Ground-state energy of soft matter on a line with the soft-core repulsion 1/(1 + (r/3.1)⁸)

Identical classical particles lie on a line at mean density 1, with the pair energy v(r) = 1/(1 + (r/3.1)⁸). They may coincide. Bound e₀, the infimum of the energy per particle e over all periodic configurations, with any cell and any number of particles in it.

Bounds are rounded outwards (lower ones down, upper ones up). Unless stated otherwise, gaps come from the printed bounds, and shares of the gap are rounded so that they add up.

Poisson summation gives, for any smooth and rapidly falling radial h,
e = [ĥ(0) − h(0)]/2 + ½ Σ n (v − h)(r) + ½ Σ m ĥ(k),
where n is the mean number of partners at distance r, m ≥ 0 is the Bragg intensity at |k| > 0 (1 for each reciprocal vector of a lattice), and transforms use exp(−2πik·x). The first term is Cohn and Kumar's bound if h ≤ v and ĥ ≥ 0. Numerically v̂(0) = 6.362, and v̂ dips to −0.85 at k = 0.22, so h = v isn't allowed. The evenly spaced crystal has its first Bragg shell at 1.000, and putting that at the dip would take (1.000/0.22) = 4.5 particles per site.

The best trial crystal from a wider scan, and four of its rivals, with each pair on a site costing v(0) = 1. Both v and e use the unrounded r, and e covers all shells, with the tail bounded.
crystal | per site | first three r (n) on other sites | v(r) | e, at most
evenly spaced | 4 | 4 (8), 8 (8), 12 (8) | 0.115, 0.000508, 1.98×10⁻⁵ | 1.9628
evenly spaced | 5 | 5 (10), 10 (10), 15 (10) | 0.0214, 8.53×10⁻⁵, 3.33×10⁻⁶ | 2.108
evenly spaced | 6 | 6 (12), 12 (12), 18 (12) | 0.00505, 1.98×10⁻⁵, 7.74×10⁻⁷ | 2.531
evenly spaced | 1 | 1 (2), 2 (2), 3 (2) | 1.00, 0.971, 0.565 | 2.680
evenly spaced | 2 | 2 (4), 4 (4), 6 (4) | 0.971, 0.115, 0.00505 | 2.684
Thick alternating slabs of two crystals do better: evenly spaced with 5 per site (volume 0.87 per particle, e ≤ 2.3133) and evenly spaced with 4 per site (volume 1.02 per particle, e ≤ 1.9017). The lever rule gives them 2/15 and 13/15 of the particles, so e₀ ≤ 1.9566.

A certificate of degree 3. With x = 0.05πr² and y = πk²/0.05, the transform takes x, x², x³ times e⁻ˣ to 0.5 − y, 0.75 − 3y + y², 1.875 − 11.25y + 7.5y² − y³ times 0.05^(−1/2) e⁻ʸ. So
h = (0.9998 + 0.2191x + 0.101x² − 0.05128x³) e⁻ˣ has
ĥ = 0.05^(−1/2) (1.08895 + 0.0548y − 0.2836y² + 0.05128y³) e⁻ʸ.
Interval arithmetic proves h ≤ v and ĥ ≥ 0. It's nearly tight at r = 0 (v = 1.000, h = 0.9998), r = 4.21 (v = 0.07955, h = 0.07946) and k = 0.24 (ĥ = 0.00042). With ĥ(0) = 4.8699 it gives e₀ ≥ 1.935.

Higher degrees, verified in the same way, with the best of five widths. Gaps are relative to the correlation energy, 1.224, by which the upper bound undercuts the 3.181 of uncorrelated particles. The shells (uncertified) are the first with a weight over 0.001 in the relaxed optimum, the cheapest n, m ≥ 0 that obey Poisson's formula to that degree. No configuration need have them.
degree | x/πr² | r (n) | k (m) | lower bound | gap | seconds (for that width)
3 | 0.05 | 0 (3.2), 4.213 (8.52) | 0.239 (2.03) | 1.9361 | 1.7% | 0.05
7 | 0.025 | 0 (3.22), 4.221 (8.44), 8.443 (8.45) | 0.237 (2) | 1.9413 | 1.3% | 0.09
15 | 0.025 | 0 (3.22), 4.221 (8.44), 8.442 (8.44) | 0.237 (2), 0.474 (2) | 1.9413 | 1.3% | 0.1
Degrees 27 and 41 gave no better verified bound. So 1.9413 ≤ e₀ ≤ 1.9566.

The gap, from unrounded values, shell by shell in the best trial state (within a slab, m is multiplied by its density):
crystal, per site | shell | n or m | share of gap
evenly spaced, 5 | r = 0 | 4 | under 0.1%
evenly spaced, 5 | r = 4.35 | 10 | 2.6%
evenly spaced, 5 | k = 0.23 | 2.3 | 0.6%
evenly spaced, 5 | k = 0.46 | 2.3 | under 0.1%
evenly spaced, 4 | r = 0 | 3 | under 0.1%
evenly spaced, 4 | r = 4.08 | 8 | 25.0%
evenly spaced, 4 | k = 0.245 | 1.96 | 0.8%
evenly spaced, 4 | k = 0.49 | 1.96 | 0.1%
The density difference between the slabs, which is intensity near k = 0, supplies 47.0%. Farther shells supply 23.9%.

The last h also proves e₀ ≥ 2.4413ρ − 0.5 at every density ρ. If no two particles are closer than r₀, h ≤ v is only needed beyond it, and degree 41 gives e ≥ 1.9450 for r₀ = 0.1, e ≥ 1.9562 for r₀ = 0.2 and e ≥ 1.9747 for r₀ = 0.3. So no configuration that keeps all particles 0.3 apart can reach e₀.

The relaxed optimum ignores that particles are indivisible. Its shells, unrounded, give the count X in a random interval of length 4.2 the variance 0.087, but an integer with that mean has at least 0.16. Averaging (X − 4)(X − 5) ≥ 0 gives Yamada's condition Σ n γ(r) ≥ 13.6, where γ is the overlap of two such windows, which ends at r = 4.2. So h + λγ ≤ v adds 6.8λ to the bound. With λ ≈ 0.0064 and a new h of degree 15, 1.9414 ≤ e₀ ≤ 1.9566, which closes 0.65% of the gap. The first shells move to r (n) = 0 (3.24), 4.238 (8.48), 8.476 (8.48), 12.716 (8.48).